The order of the low levels of BeHeH⁵⁺ (isosceles triangle with apex angle 120°, R = 1 bohr)

Two electrons move in the continuum around fixed nuclei: Be and He are each a distance R from H, at an angle of 120°, where R = 1. In atomic units Ĥ = h₁ + h₂ + 1/r₁₂, with h = −∇²/2 − 4/r_Be − 1/r_H − 2/r_He. Energies omit the nuclear repulsion, 2/1 + 4/1 + 8/1.732 ≈ 10.619. The point group is Cs, with Be at (0.62, 0, 0), H at (−0.29, −0.40, 0) and He at (−1.10, 0.20, 0). Levels are numbered 1¹A′, 2¹A′, … in each sector. How much of their order can be proved?

Bounds are rounded outwards (lower ones down, upper ones up). Gaps come from the printed numbers.

The states of h below −1.18 are counted by the eigenvalues above 1 of its Birman–Schwinger kernel. Expanding that in 1950 Sturmians, with a bound on the rest, shows that eigenvalue number 30 is at most 0.976, so there are only 29: 19×a′ + 10×a″. Gaussian orbitals |i⟩ approximate those, and 5×a′ + 2×a″ more allow for correlation. Bounds on their residuals prove h ≥ Σ eᵢ|i⟩⟨i| − 1.18(1 − P), where P projects on all 36. These are the main ones used below, with their radius about the centre of charge, their mean inverse distance from each kind of centre (which shows where they sit) and their e:

orbital | √⟨r²⟩ | ⟨1/r_Be⟩ | ⟨1/r_H⟩ | ⟨1/r_He⟩ | e
1a′ | 0.736 | 3.98 | 1.04 | 0.59 | −10.192
2a′ | 1.04 | 0.89 | 1.47 | 1.69 | −5.697
3a′ | 1.20 | 1.01 | 1.26 | 1.02 | −4.178
1a″ | 1.23 | 1.06 | 0.88 | 0.63 | −3.920
4a′ | 1.3 | 1.05 | 0.89 | 1.09 | −3.683
5a′ | 1.7 | 1.09 | 0.62 | 0.47 | −3.404

Without repulsion a configuration has its bare energy, the sum of its e. A state with an electron outside P is only known to lie above −10.192 − 1.18 = −11.372, a ceiling on every bound from these orbitals. Bazley's projection restores part of the repulsion: by Cauchy–Schwarz, 1/r₁₂ is at least the operator that is (Q r₁₂ Q)⁻¹ on a set Q of configurations and 0 elsewhere, so that replacement lowers every level. Here Q holds all 1296 products, and the true Ĥ in the same space gives upper bounds (46 s). Each gap is relative to the level's distance below the one-electron ion at −10.181.

level | leading configuration (uncertified) | its bare energy | lower | upper | gap
1¹A′ | (1a′)² 97% | −10.192 − 10.192 = −20.384 | −18.275 | −18.029 | 3.1%
1³A′ | 1a′ 2a′ 98% | −10.192 − 5.697 = −15.889 | −15.152 | −15.127 | 0.51%
2¹A′ | 1a′ 2a′ 95% | −10.192 − 5.697 = −15.889 | −15.083 | −15.032 | 1.1%
2³A′ | 1a′ 3a′ 96% | −10.192 − 4.178 = −14.370 | −13.533 | −13.500 | 0.99%
3¹A′ | 1a′ 3a′ 93% | −10.192 − 4.178 = −14.370 | −13.448 | −13.382 | 2.1%
1³A″ | 1a′ 1a″ 96% | −10.192 − 3.920 = −14.112 | −13.232 | −13.200 | 1.1%
1¹A″ | 1a′ 1a″ 92% | −10.192 − 3.920 = −14.112 | −13.164 | −13.110 | 1.8%
3³A′ | 1a′ 4a′ 93% | −10.192 − 3.683 = −13.875 | −13.034 | −12.993 | 1.5%
4¹A′ | 1a′ 4a′ 92% | −10.192 − 3.683 = −13.875 | −12.938 | −12.851 | 3.3%
4³A′ | 1a′ 5a′ 93% | −10.192 − 3.404 = −13.596 | −12.807 | −12.772 | 1.4%
5¹A′ | 1a′ 5a′ 90% | −10.192 − 3.404 = −13.596 | −12.723 | −12.649 | 3.0%

The same calculation puts every other level at −12.295 or above, so exactly 6·1 + 5·3 = 21 states lie lower, counting each level's spin and spatial degeneracy. The proved order is 1¹A′ < 1³A′ < 2¹A′ < 2³A′ < 3¹A′ < 1³A″ < 1¹A″ < 3³A′ < 4¹A′ < 4³A′ < 5¹A′.

Separate Temple–Lehmann bounds with correlated Gaussians narrow 1¹A′ to [−18.0438303, −18.0438099], 1³A′ to [−15.129539, −15.129357] and 1³A″ to [−13.20573, −13.20403].

Where one configuration makes up at least half of both a triplet and a singlet of the same symmetry, the best of these enclosures test Hund's rule. The means are those of the pure configuration in each spin:

configuration | levels | ⟨r₁₂⟩ | ⟨1/r₁₂⟩ | singlet − triplet | lower level
1a′ 2a′ | 1³A′, 2¹A′ | 1.47, 1.42 | 0.780, 0.905 | [0.046357, 0.097539] | triplet
1a′ 3a′ | 2³A′, 3¹A′ | 1.36, 1.29 | 0.894, 1.04 | [0.052, 0.151] | triplet
1a′ 1a″ | 1³A″, 1¹A″ | 1.25, 1.17 | 0.958, 1.11 | [0.04003, 0.09573] | triplet
1a′ 4a′ | 3³A′, 4¹A′ | 1.40, 1.33 | 0.905, 1.08 | [0.055, 0.183] | triplet
1a′ 5a′ | 4³A′, 5¹A′ | 1.40, 1.36 | 0.845, 1.03 | [0.049, 0.158] | triplet